Rydberg blockade on an 11-site patch of the triangular lattice, at detuning Δ = 1.5

11 atoms sit on a triangular grid of spacing 1 (dots are empty):
 1   .   2
   3   4
 5   6   7
   8   9
10   .  11
A radius of 1.3 blockades 16 pairs: 1–3, 2–4, 3–4, 3–5, 3–6, 4–6, 4–7, 5–6, 5–8, 6–7, 6–8, 6–9, 7–9, 8–9, 8–10, 9–11. No such pair may be doubly excited. In units of half the Rabi frequency, H = −Σ σˣᵢ − Δk on the allowed configurations, where k counts excited atoms and Δ = 1.5. Bound the lowest energy E₀.

Bounds, including those on Hψ/ψ, ⟨k⟩ and the cliques' levels, are rounded outwards (lower ones down, upper ones up). Widths come from the printed bounds.

Keeping the blockade only inside the cliques {1,3}, {2,4}, {5,6,8}, {7}, {9,11}, {10} enlarges the space, which can only lower the energy. Each clique is then a superatom whose drive grows as √size, with lowest level −(1.5 + √(2.25 + 4×3))/2 > −2.638, −(1.5 + √(2.25 + 4×2))/2 > −2.351 and −(1.5 + √(2.25 + 4×1))/2 = −2, so E₀ ≥ −2.638 − 3×2.351 − 2×2 = −13.691.

Off-diagonal elements are ≤ 0, so E₀ ≥ min Hψ/ψ for any ψ > 0 (Barta). The N(k) configurations with k excitations leave at most F(k) atoms free to be excited. Take ψ = 1.25ᵏ. Then Hψ/ψ (last column) is lowest for an excited set that leaves the most free:
k | N | such a set | its free atoms | F | −k/1.25 − 1.5k − 1.25F ≥
0 | 1 | {} | {1…11} | 11 | −13.75
1 | 11 | {1} | {2,4…11} | 9 | −13.55
2 | 39 | {1,2} | {5…11} | 7 | −13.35
3 | 60 | {1,2,10} | {5,6,7,9,11} | 5 | −13.15
4 | 43 | {1,2,5,10} | {7,9,11} | 3 | −12.95
5 | 13 | {1,2,5,7,10} | {11} | 1 | −12.75
6 | 1 | {1,2,5,7,10,11} | {} | 0 | −13.8
So this ψ gives E₀ ≥ −13.80. From above, ψ = 1.8ᵏ weights the rows by N×3.24ᵏ ≈ 1, 35.6, 409, 2041, 4739, 4642, 1157. The unrounded weights give ⟨k⟩ ≥ 4.305, so E₀ ≤ −(1.5 + 2/1.8)⟨k⟩ ≤ −11.24.

Now let ψ be any function of k. Barta gives E₀ ≥ −13.04 if every ratio r(k) = ψ(k+1)/ψ(k) has F(k)r(k) ≤ 13.04 − 1.5k − k/r(k−1). Rounding each down:
  r(0) = 13.04/11 → 1.185
  r(1) = (13.04 − 1.5 − 1/1.185)/9 → 1.188
  r(2) = (13.04 − 3 − 2/1.188)/7 → 1.193
  r(3) = (13.04 − 4.5 − 3/1.193)/5 → 1.205
  r(4) = (13.04 − 6 − 4/1.205)/3 → 1.24
  r(5) = (13.04 − 7.5 − 5/1.24)/1 → 1.507
and finally 13.04 − 9 − 6/1.507 ≈ 0.059 ≥ 0. This is a tridiagonal eigenproblem with squared off-diagonals (k+1)F(k) = 11, 18, 21, 20, 15, 6. Rayleigh's upper bound replaces F(k) by its mean (k+1)N(k+1)/N(k), giving 11, 2²×39/11 ≈ 14.2, 3²×60/39 ≈ 13.8, 4²×43/60 ≈ 11.5, 5²×13/43 ≈ 7.56, 6²×1/13 ≈ 2.77.

Or each excited atom brings its own factor:
atoms | neighbours | factor | true occupation ≈
1, 2, 10, 11 | 1: {3} | 1.66 | 0.78
5, 7 | 5: {3,6,8} | 1.62 | 0.74
3, 4, 8, 9 | 3: {1,4,5,6} | 0.6 | 0.01
6 | 6: {3,4,5,7,8,9} | 0.37 | 0.01
Of the 168 configurations, none is worse than the first of these three:
  {1,4,5,9,10} excited, none free: −7.5 − 2/1.66 − 2/0.6 − 1/1.62 ≥ −12.656
  none excited, all free: −4×1.66 − 4×0.6 − 2×1.62 − 0.37 ≥ −12.650
  {1,2,5,7,10,11} excited, none free: −9 − 4/1.66 − 2/1.62 ≥ −12.645
So E₀ ≥ −12.656, against −13.80 with one factor.

Barta's and Rayleigh's bounds, each optimized separately, with parameters counted after symmetry and widths relative to the 3.0974 that driving provably gains below −9:
  ψ(k), from the two tridiagonal eigenvalues (6 parameters): [−13.0326, −11.3103], 56%
  a factor per excited atom (4 parameters): [−12.6466, −12.0911], 18%
  × a function of k (9 parameters): [−12.3858, −12.0929], 9.5%
  × a factor per free atom (12 parameters): [−12.1311, −12.0971], 1.1%
  × pair factors at distance 2 in the blockade graph (18 parameters): [−12.1132, −12.0972], 0.52%
  eigenvector (all 168 configurations): [−12.0975, −12.0974]

Elsewhere ψ(k) gives [−2.48, −2.30] at Δ = −4, [−7.79, −6.38] at Δ = 0, [−15.25, −13.66] at Δ = 2 and [−120.31, −120.13] at Δ = 20. For large Δ the ends approach −6Δ − 6/Δ and −6Δ − 2.77/Δ.